Weighted cluster bounds for the ionic Hubbard model on the sawtooth chain at n = 7/6

Spin-½ electrons move on an infinite one-dimensional lattice with sites A and B in each cell. Each cell's bonds, with the far end's cell offset in brackets, are of two types:
  α (base): A–A(1), with t = 1
  β (teeth): A–B, B–A(1), with t = 2
Coordination numbers are 4 for A, and 2 for B.

  H = −Σ_bonds t T_ij + Σ_sites [U d_i + ε n_i],

with T_ij = Σ_σ (c†_iσ c_jσ + h.c.), n_i = n_i↑ + n_i↓ and d_i = n_i↑ n_i↓. Here U = 2; ε = 3 on A; ε = −3 on B. There are n = 7/6 electrons per site, or 7/3 per cell, and e is the ground-state energy per site. How well do clusters of 2 to 8 sites, and stars, bound e from below?

Bounds are rounded outwards (lower ones down, upper ones up), and levels are rounded down unless marked “about”. Unless stated otherwise, gaps and percentages come from the printed numbers.

Single bonds. Sharing each site's terms equally among its bonds writes H − μ Σ n_i, with μ = 7, as a sum of two-site operators h.
  α, 1 per cell (1 = A, 2 = A): h = −T_12 + 0.5(d_1 + d_2) − (n_1 + n_2). Its covalent and even ionic singlets form [[−2, −2], [−2, −1.5]]. With N = 0 to 4 electrons the lowest levels are 0, −2, −1.75 − 0.25√65 ≥ −3.7656, −3.5 and −3.
  β, 2 per cell (1 = A, 2 = B): h = −2 T_12 + 0.5 d_1 + d_2 − n_1 − 5 n_2. Its covalent and two ionic singlets form [[−6, −2√2, −2√2], [−2√2, −1.5, 0], [−2√2, 0, −9]]. The levels are 0, −3 − 2√2 ≥ −5.8285, −10.9498, −8.25 − 0.25√113 ≥ −10.9076 and −10.5.
A cell has ⟨Σ n_i⟩ = 7/3, so e ≥ [−3.7656 + 2 × (−10.9498) + 7 × 7/3]/2 ≥ −4.6660.

Stars. Give each site its own terms, with μ = 2, and half of each of its bonds. Its neighbours then enter through a single orbital 2, with hopping ½√(Σt²).
  A: Σt² = 2 × 1² + 2 × 2², so h = −√2.5 T_12 + 2 d_1 + n_1, with lowest levels 0, 0.5 − 0.5√11 ≥ −1.1584, −2.1449, 2.5 − 0.5√19 ≥ 0.3205 and 4 for N = 0 to 4.
  B: Σt² = 2 × 2², so h = −√2 T_12 + 2 d_1 − 5 n_1, with lowest levels 0, −2.5 − 0.5√33 ≥ −5.3723, −9.0945, −6.5 − 0.5√17 ≥ −8.5616 and −8 for N = 0 to 4.
So e ≥ [−2.1449 − 9.0945 + 2 × 7/3]/2 ≥ −3.2864.

Upper bounds come from trial states. Uncorrelated sites, filled at random so as to minimize just the on-site terms, have energy −1.5. A Hartree–Fock state (local spins up to 0.12, a net spin of 0.08 per site) gives e ≤ −2.7283. Matrix-product states of bond dimension 16, 40 and 100 give e ≤ −2.7364, −2.7377 and −2.7380. A gap is the distance from a lower bound to −2.7380, relative to the energy −1.5 + 2.7380 = 1.2380 gained over the uncorrelated sites.

Anderson's clusters. Averaging a ground state over the lattice's symmetries keeps its energy and gives equivalent terms equal means. So if a cluster operator h has the same total coefficient, for each type of term, as one cell of H − μ Σ n_i, then 2e − (7/3)μ = ⟨h⟩, which is at least the lowest level λ of h over all sectors of particle number and Sᶻ. Each bound has its own best μ, and a cluster's means refer to a mixture of the lowest states of h with the right density. The table gives the lower bound on e when each total is shared equally, and when the shares are optimized. Sites are named by position, so B1 is site B of cell 1.
row | sites | shape | bonds | largest sector | equal weights | optimized | gap | seconds
(a) | A0 B0 A1 | triangle | 1α 2β | 9 | −2.8219 | −2.8219 | 6.8% | <0.1
(b) | A0 B0 A1 B1 | triangle, one dangling site | 1α 3β | 36 | −3.1182 | −2.8160 | 6.3% | <0.1
(c) | A0 B0 A1 B1 A2 | two triangles | 2α 4β | 100 | −2.7834 | −2.7699 | 2.6% | 0.1
(d) | A0 B0 A1 B1 A2 B2 | two triangles, one dangling site | 2α 5β | 400 | −2.9803 | −2.7693 | 2.5% | 0.6
(e) | A0 B0 A1 B1 A2 B2 A3 | three triangles | 3α 6β | 1225 | −2.7830 | −2.7508 | 1.0% | 0.8
(f) | A0 B0 A1 B1 A2 B2 A3 B3 | three triangles, one dangling site | 3α 7β | 4900 | −2.9086 | −2.7508 | 1.0% | 25
With equal weights (b), (d) and (f) each lose to some smaller cluster. Optimized, (c) with 5 sites beats every equal-weight row.

Number the sites as listed, from 1. Row (b) has bonds α 13, β 12 23 34. Its optimized weights, at μ = 4.18, round to
  h = −T_13 − 1.95 T_12 − 1.98 T_23 − 0.07 T_34 + 0.83 d_1 + 1.17 d_3 + 1.93 d_2 + 0.07 d_4 − 0.57 n_1 − 0.61 n_3 − 7.06 n_2 − 0.12 n_4.
With 0, 1, 2, … electrons the lowest levels are about 0.00, −8.22, −15.14, −15.28, −15.385, −15.385, −15.18, −14.16, −12.72. The proved minimum gives e ≥ [−15.3855 + 4.18 × 7/3]/2 ≥ −2.8161. A separate certificate, not shown, has less rounded coefficients, and its own minimum over all particle numbers gives −2.8160.

Row (c) has bonds α 13 35, β 12 23 34 45. Its optimized weights, at μ = 4.34, round to
  h = −(T_13 + T_35)/2 − 1.91(T_12 + T_45)/2 − 2.09(T_23 + T_34)/2 + 0.34(d_1 + d_5)/2 + 1.66 d_3 + 2(d_2 + d_4)/2 − 0.58(n_1 + n_5)/2 − 0.76 n_3 − 7.34(n_2 + n_4)/2.
The levels are about 0.00, −4.60, −8.95, −12.46, −15.61, −15.666, −15.666, −15.56, −15.38, −14.88, −13.36. The proved minimum gives e ≥ [−15.6664 + 4.34 × 7/3]/2 ≥ −2.7699.

Row (e) has bonds α 13 35 57, β 12 23 34 45 56 67. In its certificate, at μ = 4.281, h is the sum over rows of the coefficient times the average of the operators.
operators | equal share | mean at equal shares (uncertified) | optimized coefficient, rounded
T_ij on α bonds, total −1:
  T_13, T_57 | 2/3 | 0.75 | −0.521
  T_35 | 1/3 | 0.43 | −0.479
T_ij on β bonds, total −4:
  T_12, T_67 | 1/3 | 0.59 | −1.245
  T_23, T_56 | 1/3 | 0.81 | −1.431
  T_34, T_45 | 1/3 | 0.92 | −1.324
d_i on A, total 2:
  d_1, d_7 | 1/2 | 0.06 | −0.005
  d_3, d_5 | 1/2 | 0.03 | 2.005
d_i on B, total 2:
  d_2, d_6 | 2/3 | 0.77 | 1.369
  d_4 | 1/3 | 0.71 | 0.631
n_i on A, total −1.281:
  n_1, n_7 | 1/2 | 0.79 | −0.415
  n_3, n_5 | 1/2 | 0.41 | −0.866
n_i on B, total −7.281:
  n_2, n_6 | 2/3 | 1.76 | −4.852
  n_4 | 1/3 | 1.69 | −2.429
The levels are about 0.00, −3.15, −6.19, −8.88, −11.32, −13.48, −15.470, −15.491, −15.490, −15.484, −15.475, −15.460, −15.28, −14.35, −13.12. The proved minimum gives e ≥ [−15.4908 + 4.281 × 7/3]/2 = −2.7509. A separate certificate with less rounded coefficients gives −2.7508. Equal weights let ⟨n_1⟩ exceed ⟨n_3⟩ by 0.38, and the optimum brings both to about 0.57.

Reweighting (e) gains 0.0322, or 72% of its gap at equal weights. By the unrounded bounds of separate runs, reweighting only T_ij gives 72% of that gain, only n_i gives 55% and only d_i gives 18%. Reweighting all but T_ij gives 71%, all but n_i gives 84% and all but d_i gives 79%.

The gap 0.0128 of (e) splits among the terms of H by the difference of their uncertified means:
term | coefficient per site | mean in the bound | in the best trial state | part of the gap
T_ij on α bonds | −0.5 | 0.79829 | 0.73661 | 0.03084
T_ij on β bonds | −2 | 0.69057 | 0.70701 | −0.03288
d_i on A | 1 | 0.05178 | 0.05772 | 0.00594
d_i on B | 1 | 0.77502 | 0.77168 | −0.00334
n_i on A | 1.5 | 0.56756 | 0.57163 | 0.00611
n_i on B | −1.5 | 1.76577 | 1.76170 | 0.00611
These approximate parts add up to 0.01278.

Result: −2.7508 ≤ e ≤ −2.7380, a gap of 1.0%. The lower bound comes from the separate certificate for row (e).